Ground-state bootstrap of coupled anharmonic modes

On the whole of ℝ³, with ħ = 1, H = ½(p_x² + p_y² + p_z²) + V and
  V = 0.5x² + 0.5x⁴ + y² + y⁴ + 0.5z⁴ − 0.25x²z² − y²z.
Bound the ground energy E₀ on both sides.

Bounds, including derived ones, are rounded outwards (lower ones down, upper ones up). Widths and growth factors come from the printed numbers, and keep two significant digits.

The ground state is invariant under y → −y and x → −x. The partial derivatives of V are
  V_x = 2x³ − 0.5xz² + x
  V_y = 4y³ − 2yz + 2y
  V_z = −0.5x²z + 2z³ − y²
Stationarity, ⟨[H, O]⟩ = 0, gives
  O = xp_x: ⟨p_x²⟩ = 2⟨x⁴⟩ − 0.5⟨x²z²⟩ + ⟨x²⟩
  O = yp_y: ⟨p_y²⟩ = 4⟨y⁴⟩ − 2⟨y²z⟩ + 2⟨y²⟩
  O = zp_z: ⟨p_z²⟩ = −0.5⟨x²z²⟩ + 2⟨z⁴⟩ − ⟨y²z⟩
  O = p_z: −0.5⟨x²z⟩ + 2⟨z³⟩ − ⟨y²⟩ = 0
So E₀ = ⟨ε⟩, with ε = 1.5x⁴ − 0.75x²z² + 3y⁴ + 1.5z⁴ − 2.5y²z + x² + 2y².

Every state has ⟨O†O⟩ ≥ 0, and the ground state also has ⟨O†[H, O]⟩ ≥ 0, as O cannot lower its energy. For O = ∂_x + W, with a polynomial W, these are ⟨P⟩ ≥ 0 and ⟨N⟩ ≥ 0, where
  P = xV_x + W² − W_x, N = ½V_xx − 2WV_x + 0.5|∇W|², and likewise in the other variables.

From below:
  O = ∂_x + 1.2x: P₁ = 2x⁴ − 0.5x²z² + 2.44x² − 1.2
  O = ∂_y + 1.7y: P₂ = 4y⁴ − 2y²z + 4.89y² − 1.7
  O = ∂_z + 0.1 + 0.9z − 0.1x² − y² + 0.2z²: P₃ = 0.01x⁴ + 0.2x²y² − 0.54x²z² + y⁴ − 0.4y²z² + 2.04z⁴ − 0.18x²z − 2.8y²z + 0.36z³ − 0.02x² − 0.2y² + 0.85z² − 0.22z − 0.89
  ε − 0.5P₁ − 0.5P₂ − 0.5P₃ = 0.495x⁴ − 0.1x²y² − 0.23x²z² + 0.5y⁴ + 0.2y²z² + 0.48z⁴ + 0.09x²z − 0.1y²z − 0.18z³ − 0.21x² − 0.345y² − 0.425z² + 0.11z + 1.895
This equals 1.67 + vᵀGv, where the positive pivots of G's Gaussian elimination show that it is a sum of squares:
  v = (z², y², x², z, 1), G = [0.48, 0.1, −0.115, −0.09, −0.23; 0.1, 0.5, −0.05, −0.05, −0.1725; −0.115, −0.05, 0.495, 0.045, −0.105; −0.09, −0.05, 0.045, 0.035, 0.055; −0.23, −0.1725, −0.105, 0.055, 0.225], pivots ≈ 0.48, 0.48, 0.47, 0.015, 0.014
Hence E₀ ≥ 1.67.

From above:
  O = ∂_x + 2x: N₄ = −8x⁴ + 2x²z² − x² − 0.25z² + 2.5
  O = ∂_y + 2.6y: N₅ = −20.8y⁴ + 10.4y²z − 4.4y² − z + 4.38
  O = ∂_z + 2.3z: N₆ = 2.3x²z² − 9.2z⁴ + 4.6y²z − 0.25x² + 3z² + 2.645
  −ε − 0.3N₄ − 0.2N₅ − 0.2N₆ = 0.9x⁴ − 0.31x²z² + 1.16y⁴ + 0.34z⁴ − 0.5y²z − 0.65x² − 1.12y² − 0.525z² + 0.2z − 2.155
This equals −3 + vᵀGv:
  v = (z², y², x², z, 1), G = [0.34, 0, −0.155, 0, −0.3; 0, 1.16, 0, −0.25, −0.56; −0.155, 0, 0.9, 0, −0.325; 0, −0.25, 0, 0.075, 0.1; −0.3, −0.56, −0.325, 0.1, 0.845], pivots ≈ 0.34, 1.2, 0.83, 0.021, 0.033
Hence E₀ ≤ 3.

Give weight 1 to x, y and z and weight 2 to each momentum. Both conditions, for all O up to a total weight, and stationarity, for products of two such O, form a semidefinite program in the moments. Its least and greatest ⟨H⟩ bound E₀, and its duals are checked exactly. The width between the bounds is relative to the zero-point energy, E₀ − min V ≈ 2.10.

constraints | free moments | lower | upper | width | seconds
⟨V⟩ with position moments only | 13 | −0.0001 | none | — | 0.04
weight 2, without ⟨O†[H, O]⟩ ≥ 0 | 12 | 1.70 | none | — | 0.05
weight 2 (13 operators) | 17 | 1.70 | 2.89 | 0.57 | 0.07
weight 3 (32 operators) | 45 | 2.0969 | 2.146 | 0.023 | 0.2
weight 4 (71 operators) | 85 | 2.101644 | 2.10242 | 3.7×10⁻⁴ | 1
weight 5 (140 operators) | 165 | 2.10167212 | 2.1016734 | 6.1×10⁻⁷ | 9

Trial states give E₀ ≤ 2.1085 (Hartree product) and E₀ ≤ 2.10167222 (24 oscillator states a variable). The bootstrap's upper bound passes the first at weight 4.

With constraints left out at weight 4, each bound's distance from the opposite end of the best interval, [2.10167212, 2.10167222], grows by the factor in brackets:

restriction | lower | upper
no product of two momenta | 2.10149 (×6.5) | 2.10264 (×1.3)
⟨O†O⟩ only without momenta | 1.83 (×9600) | 2.22 (×160)
⟨O†O⟩ only to weight 3 | 2.0985 (×110) | 2.117 (×20)
no O of weight 4 acts on x | 2.10075 (×33) | 2.116 (×19)
no O of weight 4 acts on y | 2.10091 (×27) | 2.113 (×15)

The same constraints bound other means. The further columns are uncertified.

mean of | certified at weight 4 | a loose optimum at weight 2, without ⟨O†[H, O]⟩ ≥ 0 | Hartree product state
z | [0.1335, 0.1347] | 0.098 | 0.13
x² | [0.31496, 0.31539] | 0.4031 | 0.31
y² | [0.24204, 0.24234] | 0.29 | 0.24
z² | [0.3884, 0.3899] | 0.53 | 0.39
x²z² | [0.12573, 0.12659] | 0.22 | 0.12
y²z² | [0.09784, 0.09851] | 0.16 | 0.092
x⁴ | [0.27536, 0.27571] | 0.1625 | 0.27
p_x² | [0.80299, 0.80335] | 0.62 | 0.80

The loose optimum has ⟨x⁴⟩/⟨x²⟩² = 1.00, as if |x| took a single value, while the true ratio is in [2.768, 2.780]. O = x + 0.01xz − 0.06x³ + 0.02xz² has zero mean, ⟨O[H, O]⟩ ≤ 0.4567 and ⟨O²⟩ ≥ 0.2889, so E₁ − E₀ ≤ 1.581 (diagonalization gives 1.326). The variance of z is at least 0.37, so the dipole sum rule makes its polarizability at least 4 × 0.37² ≥ 0.547.